Casimir inequalities for a spin-(½, 1) Heisenberg strip with two sites, one square and four pentagons per cell

Each cell n ∈ ℤ has spins aₙ and bₙ of lengths ½ and 1 (ħ = 1), and

H = Σₙ [2 (aₙ·aₙ₊₁ + aₙ·bₙ₊₁ + bₙ·aₙ₊₂) + bₙ·bₙ₊₂].

Bound the ground-state energy per cell, e, in exact rationals by adding angular momenta.

Bounds and percentage ranges are rounded outwards (lower ends down, upper ends up), but a fraction's decimal after ≈ is rounded to the nearest. The gap and percentages come from the printed bounds.

Averaged over n, let x = ⟨aₙ·aₙ₊₁⟩, y = ⟨aₙ·bₙ₊₁ + bₙ·aₙ₊₂⟩/2 and z = ⟨bₙ·bₙ₊₂⟩, so that e = 2x + 4y + z. A block here is two groups of spins, with one coupling inside each and one between them. The pairs in a group of total length A add up to [A(A + 1) − Σs(s + 1)]/2, and groups of lengths A ≥ B have a scalar product in [−B(A + 1), AB]. A block's lowest level, averaged over its images under the lattice's symmetries, is a linear inequality on the means, and a linear program combines these.

Single bonds give x ≥ −3/4, y ≥ −1 and z ≥ −2, so e ≥ −3/2 − 4 − 2 = −15/2 = −7.5.

Blocks of three spins:
- a₁·(a₂ + b₂) ≥ −½×(3/2 + 1), so x + y ≥ −5/4 (the last optimum had −7/4).
- a₃·(b₁ + b₄) ≥ −½×(2 + 1), so y ≥ −3/4 (was −1).
- b₃·(b₁ + b₅) ≥ −1×(2 + 1), so z ≥ −3/2 (was −2).
Then e = 2(x + y) + 2y + z ≥ −5/2 − 3/2 − 3/2 = −11/2 = −5.5. An optimal point is x = −1/2, y = −3/4, z = −3/2.

Blocks of four spins:
- a₂·(a₁ + a₃ + b₃) ≥ −½×(2 + 1), so 2x + y ≥ −3/2 (was −7/4).
- a₃·(b₁ + a₂ + b₄) ≥ −½×(5/2 + 1), so x + 2y ≥ −7/4 (was −2).
- b₃·(b₁ + a₂ + b₅) ≥ −1×(5/2 + 1), so y + 2z ≥ −7/2 (was −15/4).
Then e = (1/6)(2x + y) + (5/3)(x + 2y) + (1/2)(y + 2z) ≥ −1/4 − 35/12 − 7/4 = −59/12 ≈ −4.9167. An optimal point is x = −5/12, y = −2/3, z = −17/12.

Blocks of five spins:
- a₃·(b₁ + a₂ + a₄ + b₄) ≥ −½×(3 + 1), so x + y ≥ −1 (was −13/12).
- b₃·(b₁ + a₂ + a₅ + b₅) ≥ −1×(3 + 1), so y + z ≥ −2 (was −25/12).
Then e = (x + y) + (x + 2y) + (y + z) ≥ −1 − 7/4 − 2 = −19/4 = −4.75. An optimal point is x = −1/4, y = −3/4, z = −5/4. Such blocks of six gain nothing in x, y and z alone.

Bring in the uncoupled p = ⟨aₙ·bₙ + bₙ·aₙ₊₁⟩/2, q = ⟨aₙ·aₙ₊₂⟩, r = ⟨aₙ·bₙ₊₂ + bₙ·aₙ₊₃⟩/2 and t = ⟨bₙ·bₙ₊₃⟩, which must cancel in the end:
- With b₁ + a₂ + a₃ + b₃ of length 0, 1, 2 or 3, −2 a₁·(b₁ + a₂ + a₃ + b₃) + b₁·a₂ + b₁·a₃ + b₁·b₃ + a₂·a₃ + a₂·b₃ + a₃·b₃ is at least 0 − 11/4 = −11/4, −1 − 7/4 = −11/4, −2 + 1/4 = −7/4 or −3 + 13/4 = 1/4, so −x + 2y + z − 2q − 2r ≥ −11/4.
- With b₁ + a₂ + a₄ + b₄ of length 0, 1, 2 or 3, 6 a₃·(b₁ + a₂ + a₄ + b₄) + b₁·a₂ + b₁·a₄ + b₁·b₄ + a₂·a₄ + a₂·b₄ + a₄·b₄ is at least 0 − 11/4 = −11/4, −6 − 7/4 = −31/4, −9 + 1/4 = −35/4 or −12 + 13/4 = −35/4, so 12x + 12y + 2p + q + 2r + t ≥ −35/4.
- With b₁ + b₃ of length 0, 1 or 2, −2 a₁·(b₁ + b₃) + b₁·b₃ is at least 0 − 2 = −2, −1 − 1 = −2 or −2 + 1 = −1, so z − 2p − 2r ≥ −2.
- With a₂ + b₄ of length ½ or 3/2, −3 b₁·(a₂ + b₄) + 2 a₂·b₄ is at least −3/2 − 2 = −7/2 or −9/2 + 1 = −7/2, so −3p + 2r − 3t ≥ −7/2.
- b₁·b₄ ≤ 1×1, so t ≤ 1.
Then e = (2/23)(−x + 2y + z − 2q − 2r) + (4/23)(12x + 12y + 2p + q + 2r + t) + (109/115)y + (91/115)(y + z) + (14/115)(z − 2p − 2r) + (4/115)(−3p + 2r − 3t) − (8/115)t ≥ −11/46 − 35/23 − 327/460 − 182/115 − 28/115 − 14/115 − 8/115 = −413/92 ≈ −4.4891. An optimal point is x = −11/92, y = −3/4, z = −5/4, p = 1/4, q = −3/46, r = 1/8, t = 1.

All two-group blocks of up to six among nine consecutive spins (ordered a₁, b₁, a₂, …), with 12 unknowns, give e ≥ −4.2648 from 12 inequalities, a separate certificate that is not printed. The uncoupled p, q, r and t were picked with hindsight, by trying subsets of the means in this program's certificate.

From above, take products of blocks in which two groups at full length are coupled to their least total spin. The projection theorem gives the moments, and a bond between blocks has their product. Periods of 1, 2, 3 and 4 cells were searched.
- Single spins, repeated every three cells: point a₁, b₁, a₂ up and b₂, a₃, b₃ down. Then x = (1/4 − 2×1/4)/3 = −1/12, y = −1/2 and z = (−2×1 + 1)/3 = −1/3, so e ≤ −5/2 = −2.5.
- Pairs, repeated every three cells: couple b₁ with a₃ to total spin ½, pointing up, so that ⟨b₁·a₃⟩ = −1, ⟨bᶻ₁⟩ = 2/3 and ⟨aᶻ₃⟩ = −1/6; point a₁, b₃ up and a₂, b₂ down. Then x = (−1/4 + 1/12 − 1/12)/3 = −1/12, y = (−4×1/2 − 1/9 − 1)/6 = −14/27 and z = (2/3 − 2/3 − 1)/3 = −1/3, so e ≤ −139/54 ≈ −2.5741.
- Up to four spins, repeated every three cells: couple b₂ with a₁ to total spin ½, pointing up, so that ⟨a₁·b₂⟩ = −1, ⟨bᶻ₂⟩ = 2/3 and ⟨aᶻ₁⟩ = −1/6; couple b₁ + a₂ (spin 3/2) with a₃ + b₃ (spin 3/2) to a singlet, so that, for example, ⟨b₁·b₃⟩ = −5/3, ⟨a₂·a₃⟩ = −5/12 and ⟨b₁·a₃⟩ = −5/6. Then x = (2×0 − 5/12)/3 = −5/36, y = (−1 − 2×5/6 + 2×0 − 1/9)/6 = −25/54 and z = (−5/3 + 2×0)/3 = −5/9, so e ≤ −145/54 ≈ −2.6852.

Numerically, locally translation-invariant density matrices on 9 spins certify e ≥ −4.058 (1 s for the best cluster tried), and a matrix-product state of bond dimension 32 certifies e ≤ −3.742 (1 s). The gap between the rational bounds −4.2648 (from all two-group blocks) and −145/54 is 1.58, about 42% of |e| ≈ 3.742. By the numerical bounds, the rational lower bound's own error is 13 to 34% of that gap.

The matrix-product state has x = −0.121, y = −0.653, z = −0.888, p = 0.256, q = −0.135, r = 0.045 and t = 0.678 (uncertified). Its excess over −413/92, which includes its own error, is the sum of each inequality's slack times its multiplier:

inequality | slack | multiplier | product
−x + 2y + z − 2q − 2r ≥ −11/4 | 0.857 | 2/23 | 0.075
12x + 12y + 2p + q + 2r + t ≥ −35/4 | 0.607 | 4/23 | 0.106
y ≥ −3/4 | 0.097 | 109/115 | 0.092
y + z ≥ −2 | 0.459 | 91/115 | 0.363
z − 2p − 2r ≥ −2 | 0.510 | 14/115 | 0.062
−3p + 2r − 3t ≥ −7/2 | 0.788 | 4/115 | 0.027
t ≤ 1 | 0.322 | 8/115 | 0.022

These products, from the rounded means, add up to 0.747.

With coupling J on the z bonds, e = 2x + 4y + Jz. Leaving out the uncoupled pairs, the inequalities above give:

J | optimal x, y, z | e ≥
0 to 2 | −1/4, −3/4, −5/4 | −7/2 − (5/4)J
2 to 8 | −1/2, −1/2, −3/2 | −3 − (3/2)J